²¹Ne in the d5/2–s1/2–d3/2 shell model with a contact force

²¹Ne is modelled as two protons and three neutrons outside an inert ¹⁶O core, in the finite basis of the orbits 0d5/2, 1s1/2 and 0d3/2 at ε = 0, 0.9 and 5.1 MeV. They interact only through the contact force −C b³ δ(r₁ − r₂), for oscillator orbitals of length b, with C = 50 MeV. Bound the ground-state energy E, the lowest of 1,935 levels.

Bounds are rounded outwards (lower ones down, upper ones up). Gaps come from the printed numbers, and each set of other percentages is rounded to sum to 100%, counting any unlisted rest.

Diagonal elements of the interaction V, in MeV:
d5/2–d5/2, J = 0…5: −2.50, −1.36, −0.57, −0.76, −0.24, −1.19
d5/2–s1/2, J = 2, 3: −0.40, −0.99 (T = 0) and −0.60, 0 (T = 1)
d5/2–d3/2, J = 1…4: −3.00, −1.19, −0.62, −1.19 (T = 0) and 0, −0.29, 0, −0.95 (T = 1)
s1/2–s1/2, J = 0, 1: −2.03, −2.03
s1/2–d3/2, J = 1, 2: −0.99, −0.60 (T = 0) and 0, −0.40 (T = 1)
d3/2–d3/2, J = 0…3: −1.67, −1.00, −0.33, −1.00
Between J = 0 pairs in d5/2, s1/2, d3/2, V ≈ [−2.50, −0.86, −2.04; −0.86, −2.03, −0.70; −2.04, −0.70, −1.67].

Average over all determinants of protons (d5/2)², neutrons (d5/2)³. Pair counts times means of the unrounded V, isospin 0 then 1, are 3.5·(−1.0715) + 6.5·(−0.5000) for d5/2–d5/2. With Σε = 0, this centroid gives E ≤ −7.00.

H is the sum over 10 pairs of V + (ε₁ + ε₂)/4, whose lowest eigenvalues, with their (J, T), are at least −3.952 (0, 1), −3.812 (1, 0), −1.559 (3, 0) and −1.277 (2, 1). So E ≥ 10·(−3.952) ≥ −39.52. By Sasaki's bound one pair state holds at most (5 − 1)/2 = 2 pairs, so filling the multiplets gives E ≥ 6·(−3.952) + 4·(−3.812) ≥ −38.96.

Minimizing ⟨H⟩ over two-body density matrices that obey necessary conditions gives a lower bound. Coupled to good angular momentum, the matrix has 63 entries, with ⟨T²⟩ ≥ 3/4. D, Q and G require ⟨O†O⟩ ≥ 0 for O = aa, a†a† and a†a, and T1 and T2 require ⟨O†O + OO†⟩ ≥ 0 for a†a†a† and a†a†a, in blocks labelled by the rank and isospin of O. Where a row's optimum clearly violates a block not yet imposed, one is named.
conditions | blocks, largest size | E ≥ | gap | violated eigenvalue | time
D | 10, 5 | −39.52 | 395% | G(1, 0): −0.83 | 20 ms
DQ | 20, 5 | −39.52 | 395% | G(1, 0): −0.83 | 40 ms
DG | 22, 8 | −17.42 | 59% | T2(3/2, 1/2): −0.073 | 50 ms
DQG | 32, 8 | −17.42 | 59% | T2(3/2, 1/2): −0.073 | 70 ms
+T1 | 45, 22 | −17.42 | 59% | T2(3/2, 1/2): −0.073 | 0.2 s
+T2 | 60, 66 | −16.24 | 41% | – | 0.9 s
From above, Hartree–Fock (90 ms) gives −10.65 and diagonalization (1,935 states, 60 ms) gives −13.57. So −16.24 ≤ E ≤ −13.57 MeV, with the lower bound from the +T2 row, whose own certificate isn't printed. Gaps to that upper bound are shares of 6.57 MeV, the trial state's gain below the centroid.

In the trial state, the DQG certificate's squares make up its gap of 3.85 MeV (G 73%, D 27%). Of its 12 G blocks, these matter most. Listed, from unrounded values, are the lowest eigenvalue at the DQ optimum, the MeV lost if the block is dropped, its squares' value in the trial state, and the main transitions in its leading square.
block | eigenvalue | loss | value | transitions
(1, 0) | −0.83 | 5.4 | 0.84 | 51% d3/2→d3/2, 29% d3/2→d5/2, 13% d5/2→d5/2
(2, 0) | −0.73 | 1.9 | 0.41 | 56% d3/2→s1/2, 20% s1/2→d5/2, 15% d5/2→s1/2
(3, 0) | −0.83 | 1.8 | 0.91 | 38% d3/2→d5/2, 31% d5/2→d5/2, 27% d3/2→d3/2
(1, 1) | −0.09 | 0.61 | 0.64 | 52% d3/2→d5/2, 17% d5/2→d5/2, 15% s1/2→s1/2

The orbits' occupations (uncertified), and the number of pairs in the fullest J = 0 isotriplet, with I the total spin:
optimum | d5/2 | s1/2 | d3/2 | pairs | ⟨I²⟩
DQ | 3.32 | 0.86 | 0.82 | 10.00 | −98.3
DQG | 3.59 | 1.02 | 0.38 | 2.21 | 0.1
+T1 | 3.59 | 1.02 | 0.38 | 2.21 | 0.1
+T2 | 3.70 | 0.93 | 0.37 | 1.91 | 0.3
Hartree–Fock | 4.20 | 0.63 | 0.18 | 0.72 | 17.9
diagonalization | 4.00 | 0.71 | 0.29 | 1.50 | 8.8
The +T2 optimum is still no state, as an odd number of nucleons has ⟨I²⟩ ≥ 3/4.

With ⟨H⟩ ≤ −13.56 (just above the upper bound) added, the last rung proves that the lowest state has, on average, 1.14 to 4.96 nucleons in d5/2, 0.00 to 3.63 in s1/2 and 0.00 to 1.37 in d3/2.